Weighted clusters for the spin-1/2 XXZ model on the Kekulé honeycomb lattice, J = (0.8, −1), Δ = 0.5

Spins 1/2 sit on the infinite Kekulé honeycomb lattice. Its 2D cell has six sites (A1 to A6), and A6(0,−1) is A6 shifted by (0,−1) cells. Each cell's nine bonds form two symmetry classes:
class 1, J₁ = 0.8: A1–A2, A1–A4, A2–A3, A3–A6, A4–A5, A5–A6 (making hexagons)
class 2, J₂ = −1: A1–A6(0,−1), A2–A5(1,−1), A3–A4(1,0) (making dimers)
H = Σ J (SˣᵢSˣⱼ + SʸᵢSʸⱼ + Δ SᶻᵢSᶻⱼ) counts each bond once, with Δ = 0.5 and ħ = 1. Bound the ground-state energy per site, e.

Bounds are rounded outwards (lower ones down, upper ones up). Unless stated otherwise, gaps and percentages come from the printed numbers.

Let t₁, t₂ be the means of ⟨SˣSˣ + SʸSʸ⟩ over each class and z₁, z₂ those of ⟨SᶻSᶻ⟩ over each class. Then e = 0.8 t₁ − 0.5 t₂ + 0.4 z₁ − 0.25 z₂. One bond splits by its total Sᶻ, with levels −0.5, 0.3, 0.1 in class 1; −0.375, 0.625, −0.125 in class 2. Term by term, e ≥ −0.5 − (1/2) × 0.375 = −0.6875.

Any state bounds e from above. These repeat a unit along the given cell vectors, perhaps with commuting or disjoint gates on top, so that interval arithmetic can evaluate them on the infinite lattice.
optimized unit | repeated by | e ≤
18 unentangled spins | (1,1) (1,−2) | −0.2839
18 spins with 27 commuting gates exp(−iθSᶻSᶻ), one a bond, in local axes | (1,1) (1,−2) | −0.3345
one 12-site and one 6-site cluster | (1,1) (1,−2) | −0.3396
one 12-site and one 6-site cluster joined by four 4-site and one 2-site gate | (1,1) (1,−2) | −0.3451

For Anderson's cluster bound, spread one cell's total couplings, 4.8 for t₁, −3 for t₂, 2.4 for z₁ and −1.5 for z₂, over the matching terms in a cluster, to make an operator W. Averaged over its symmetry copies, ⟨W⟩ = 6e in the ground state, so e ≥ λ/6 for its lowest eigenvalue λ. The weights can be tuned, and other terms added with weights that cancel over equivalent places, since neither changes that average. These are six of 44 clusters tried with tuned weights, each the best trade-off of bound and simplicity in its size range, except V, picked as a weaker contrast:
I, a class-2 bond with three of its four neighbours: A1, A6(0,−1), A4, A2, A5(0,−1)
II, a hexagon with one of its six neighbours: A1, A4, A3(−1,0), A2(−1,0), A5(0,−1), A6(0,−1), A3(0,−1)
III, a hexagon with three of its six neighbours: A1, A4, A3(−1,0), A2(−1,0), A5(0,−1), A6(0,−1), A3(0,−1), A4(0,−1), A5
IV, a hexagon with five of its six neighbours and one further site: A1, A4, A3(−1,0), A2(−1,0), A5(0,−1), A6(0,−1), A3(0,−1), A4(0,−1), A5, A6(−1,0), A1(−1,0), A4(−1,0)
V, a class-1 hexagon with its six neighbours: A1, A2, A3, A6, A5, A4, A1(0,1), A3(−1,0), A4(1,0), A6(0,−1), A2(−1,1), A5(1,−1)
VI, a class-2 bond with its four neighbours and eight further sites: A1, A6(0,−1), A2, A4, A3(0,−1), A5(0,−1), A2(−1,0), A3(−1,0), A4(1,−1), A5(1,−1), A3, A5, A2(0,−1), A4(0,−1)

The table has certified lower bounds on e, with the number of free weights in brackets. The gap is from a row's best bound to the best trial state's energy, relative to that energy's magnitude, 0.3451.
cluster | sites | bonds by class | equal weights | tuned weights | added pair terms | added four-site terms | gap | seconds
I | 5 | 3+1 | −0.4509 | −0.4368 (4) | −0.4249 (8) | −0.4243 (15) | 23% | 0.1
II | 7 | 4+3 | −0.4495 | −0.4090 (10) | −0.3876 (26) | −0.3842 (147) | 11% | 0.7
III | 9 | 6+3 | −0.4208 | −0.3903 (14) | −0.3788 (50) | not run | 9.8% | 1
IV | 12 | 9+3 | −0.4039 | −0.3781 (20) | −0.3682 (104) | not run | 6.7% | 21
V | 12 | 6+6 | −0.4038 | none free | none free | none free | 17% | 0.5
VI | 14 | 10+5 | −0.4096 | −0.3745 (6) | −0.3666 (24) | not run | 6.2% | 10
On VI, tuned weights close 54% of the gap from −0.4096 and added pair terms 12%. The 9 sites of III beat the 12 of V by 0.025.

Number the sites of VI from 1 to 14. Each row's terms share its weight evenly.
for | terms | equal weight | mean in a ground state of that W | tuned weight
t₁ | 1–3, 1–4, 2–5, 2–6 | 1.92 | −0.205 | 3.57
t₁ | 3–11, 4–12, 5–13, 6–14 | 1.92 | −0.423 | 0.74
t₁ | 7–8, 9–10 | 0.96 | −0.458 | 0.49
t₂ | 1–2 | −0.6 | 0.317 | −1.37
t₂ | 3–10, 4–8, 5–9, 6–7 | −2.4 | 0.127 | −1.63
z₁ | 1–3, 1–4, 2–5, 2–6 | 0.96 | −0.065 | 1.14
z₁ | 3–11, 4–12, 5–13, 6–14 | 0.96 | −0.186 | 1.41
z₁ | 7–8, 9–10 | 0.48 | −0.211 | −0.15
z₂ | 1–2 | −0.3 | −0.109 | −0.8
z₂ | 3–10, 4–8, 5–9, 6–7 | −1.2 | 0.006 | −0.7
Equal weights let t₁ be −0.458 on 7–8 but −0.205 on the equivalent 1–3. Tuning gives these two terms the weights 0.25 and 0.89, and both means become −0.311 in a mixture of the tuned W's lowest states. For total Sᶻ = 0, 1, 2, 3, 4, W's lowest levels are −2.2468, −2.2374, −2.1854, −2.1087, −1.8793, and no other sector goes below the least of them. With these rounded weights, interval Cholesky factorization proves W ≥ −2.2468, so e ≥ −0.3745.

That optimum still tells apart operators that the lattice makes equivalent. Added terms equalize the sets (a), (b) and (c) in turn, each the best of up to four tried, using five of the 18 further free weights.
set | added terms | mean just before its turn | weight
(a) | SˣSˣ + SʸSʸ on 1–5, 1–6, 2–3, 2–4 | −0.114 | −0.17
(a) | SˣSˣ + SʸSʸ on 1–8, 1–10, 2–7, 2–9 | −0.109 | 0.46
(a) | SˣSˣ + SʸSʸ on 3–9, 4–7, 5–10, 6–8 | −0.074 | 0.31
(a) | SˣSˣ + SʸSʸ on 7–14, 8–12, 9–13, 10–11 | −0.224 | −0.6
(b) | SˣSˣ + SʸSʸ on 3–7, 4–9, 5–8, 6–10 | −0.083 | 0.28
(b) | SˣSˣ + SʸSʸ on 3–13, 4–14, 5–11, 6–12 | −0.099 | −0.28
(c) | SˣSˣ + SʸSʸ on 1–13, 1–14, 2–11, 2–12 | 0.130 | −0.28
(c) | SˣSˣ + SʸSʸ on 3–8, 4–10, 5–7, 6–9 | 0.144 | 0.28
The ten earlier weights are now 3.47, 1.39, −0.06, −1.43, −1.57, 1.88, 0.42, 0.1, −0.74, −0.76. With this rounding, W ≥ −2.2041, so e ≥ −0.3674, a gain of 0.0071. With unrounded weights, the three steps bring 91.2%, 3.4% and 5.4% of the gain. The table's −0.3666 comes from a separate certificate, with all 24 free weights tuned to seven decimals.

The best lower bound is the table's entry for VI with added pair terms, whose certificate isn't printed. So −0.3666 ≤ e ≤ −0.3451, which is 0.0612 to 0.0827 below the unentangled state's −0.2839. Diagonalizing 12 sites with periods (1,0) (1,−2) gives an uncertified −0.3435, which the upper bound rules out for the infinite lattice.
uncertified mean | optimum of cluster VI | best trial state | difference × coefficient in e
t₁ | −0.3095 | −0.2977 | 0.0094
t₂ | 0.1527 | 0.1399 | 0.0064
z₁ | −0.1099 | −0.0959 | 0.0056
z₂ | −0.0054 | −0.0053 | −0.00003
The last column adds up to 0.0214, which differs from cluster VI's gap of 0.0215 owing to rounding.

Retuning cluster IV, without added terms, at other values of Δ gives these bounds, beside its uncertified means:
Δ | e ≥ | t₁ | t₂ | z₁ | z₂
−0.1 | −0.3471 | −0.26 | 0.28 | −0.07 | −0.10
0.1 | −0.3522 | −0.29 | 0.23 | −0.09 | −0.06
0.3 | −0.3628 | −0.31 | 0.20 | −0.10 | −0.04
0.7 | −0.3983 | −0.31 | 0.14 | −0.13 | 0.02
0.9 | −0.4231 | −0.30 | 0.12 | −0.14 | 0.04
1.3 | −0.4851 | −0.27 | 0.08 | −0.16 | 0.08
Used as a trial state at another Δ, the original ground state has energy e + (0.8 z₁ − 0.5 z₂)(Δ − 0.5), which can't be below that row's bound. Since e ≤ −0.3451, Δ = 1.3 gives 0.8 z₁ − 0.5 z₂ ≥ (−0.4851 + 0.3451)/0.8 ≥ −0.175 and Δ = −0.1 gives 0.8 z₁ − 0.5 z₂ ≤ (−0.3471 + 0.3451)/(−0.6) ≤ 0.004.